Bottom of the lowest band, from local energies, in a tetragonal lattice with space group P4₃2₁2

A particle in the infinite continuum has H = −∇² + V, where

V = −0.6 C₁ + C₂
C₁ = sin x cos z − sin x sin z + sin y cos z + sin y sin z
C₂ = sin(x + y) cos z + sin(x − y) sin z

The coordinates are the phases bᵢ·r of the cell's reciprocal basis, so ∇² = ∂x² + ∂y² + 1.5∂z², with energies in units of ħ²b₁²/2m. Reciprocal vectors G = (h, j, l) have integer entries, and |G|² = h² + j² + 1.5l². Bound the least energy E₀, which is measured from V's mean.

Bounds are rounded outwards (lower ones down, upper ones up). Percentages come from the printed numbers.

Term by term V ≥ −(0.6×4 + 1×2) = −4.4, and subdividing the cell proves V ≥ v = −1.93. To improve on E₀ ≥ −1.93, write H = (∇ + ∇S)†·(∇ + ∇S) + ε, with S real and periodic. Here ε = V + ∇²S − |∇S|² is the local energy of exp(−S). The first term is nonnegative and annihilates exp(−S), so min ε ≤ E₀ ≤ max ε (Barta).

Build S from C₁ and C₂. Each symmetrized wave C below has −∇²C = tC, so its coefficient in ∇Cᵢ·∇Cⱼ is that in CᵢCⱼ times (tᵢ + tⱼ − t)/2.

wave | t | size at most
C₁ | 2.5 | 4
C₂ | 3.5 | 2
C₃ = cos 2x + cos 2y | 4 | 2
C₄ = sin 2x sin y + sin x sin 2y | 5 | 2
C₅ = cos x cos 2z + cos y cos 2z | 7 | 2
C₆ = cos 2x cos 2y | 8 | 1
C₇ = sin x sin y cos 2z | 8 | 1
C₈ = cos 2x sin 2z − cos 2y sin 2z | 10 | 2
C₉ = cos 2x cos y cos 2z + cos x cos 2y cos 2z | 11 | 2
C₁₀ = sin 2x sin y sin 2z − sin x sin 2y sin 2z | 11 | 2
C₁₁ = sin 2x sin 2y cos 2z | 14 | 1

C₁² = 1 − (1/2) C₃ + 2 C₇ + (1/2) C₈, so |∇C₁|² = 5/2 − (1/4) C₃ − 3 C₇ − (5/4) C₈
C₁C₂ = (1/2) C₄ + (1/2) C₅ − (1/2) C₉ − (1/2) C₁₀, so ∇C₁·∇C₂ = (1/4) C₄ − (1/4) C₅ + (5/4) C₉ + (5/4) C₁₀
C₂² = 1/2 − (1/2) C₆ − (1/2) C₈ + (1/2) C₁₁, so |∇C₂|² = 7/4 + (1/4) C₆ + (3/4) C₈ − (7/4) C₁₁

For S = s₁C₁ + s₂C₂, ε has mean −2.5 s₁² − 1.75 s₂², and its terms include C₁ times −0.6 − 2.5 s₁ and C₂ times 1 − 3.5 s₂.

The coefficients −0.24 and 2/7 would make ∇²S cancel V. Tuned for a term-by-term estimate, S = −0.24 C₁ + 0.28 C₂ gives
ε = −0.2812 + 0.02 C₂ + 0.0144 C₃ + 0.0336 C₄ − 0.0336 C₅ − 0.0196 C₆ + 0.1728 C₇ + 0.0132 C₈ + 0.168 C₉ + 0.168 C₁₀ + 0.1372 C₁₁.
The waves add up to at most 1.2312 in size, so E₀ ≥ −1.513.

Tuned for the true minimum, S = −0.19 C₁ + 0.23 C₂ gives
ε = −0.182825 − 0.125 C₁ + 0.195 C₂ + 0.009025 C₃ + 0.02185 C₄ − 0.02185 C₅ − 0.013225 C₆ + 0.1083 C₇ + 0.00545 C₈ + 0.10925 C₉ + 0.10925 C₁₀ + 0.092575 C₁₁.
Subdivision proves −0.539 ≤ ε ≤ 0.39 everywhere.

Since min ε is concave in S, it can be maximized numerically, and then proved by subdivision. The listed waves join S in order of their terms' sizes in the last ε above. The shortfall is measured from the upper end of −0.2732 ≤ E₀ ≤ −0.2731, which Ritz's method and a Schur complement give in 564 fully symmetric functions (the ground state is positive, so it has that symmetry).

waves in S | rounded coefficients of C₁, C₂ | E₀ ≥ | relative shortfall | time
C₁ and C₂ | −0.18, 0.23 | −0.538 | 97% | 81 ms
+ C₉, C₁₀ | −0.19, 0.25 | −0.491 | 80% | 0.2 s
+ C₄, C₇, C₁₁ | −0.22, 0.27 | −0.347 | 27% | 1.4 s
+ C₃, C₅, C₆, C₈ | −0.22, 0.27 | −0.316 | 16% | 4.4 s
+ 11 more from the previous row's ε | −0.23, 0.28 | −0.288 | 5.5% | 0.8 s

The dual of the first row minimizes the energy over densities subject only to the uncertainty relation ⟨−∇²⟩ ≥ (25/16) ⟨C₁⟩²/⟨5/2 − (1/4) C₃ − 3 C₇ − (5/4) C₈⟩ and those for other mixtures of C₁ and C₂. These means are uncertified:

mean of | relaxed density | ground state
C₁ | 0.77 | 0.43
C₂ | −0.43 | −0.26
−∇² | 0.35 | 0.25

Second-order perturbation theory gives −0.6²×1/2.5 − 1²×(1/2)/3.5 ≈ −0.28686, which is provably too low, by about 5.0% of |E₀|.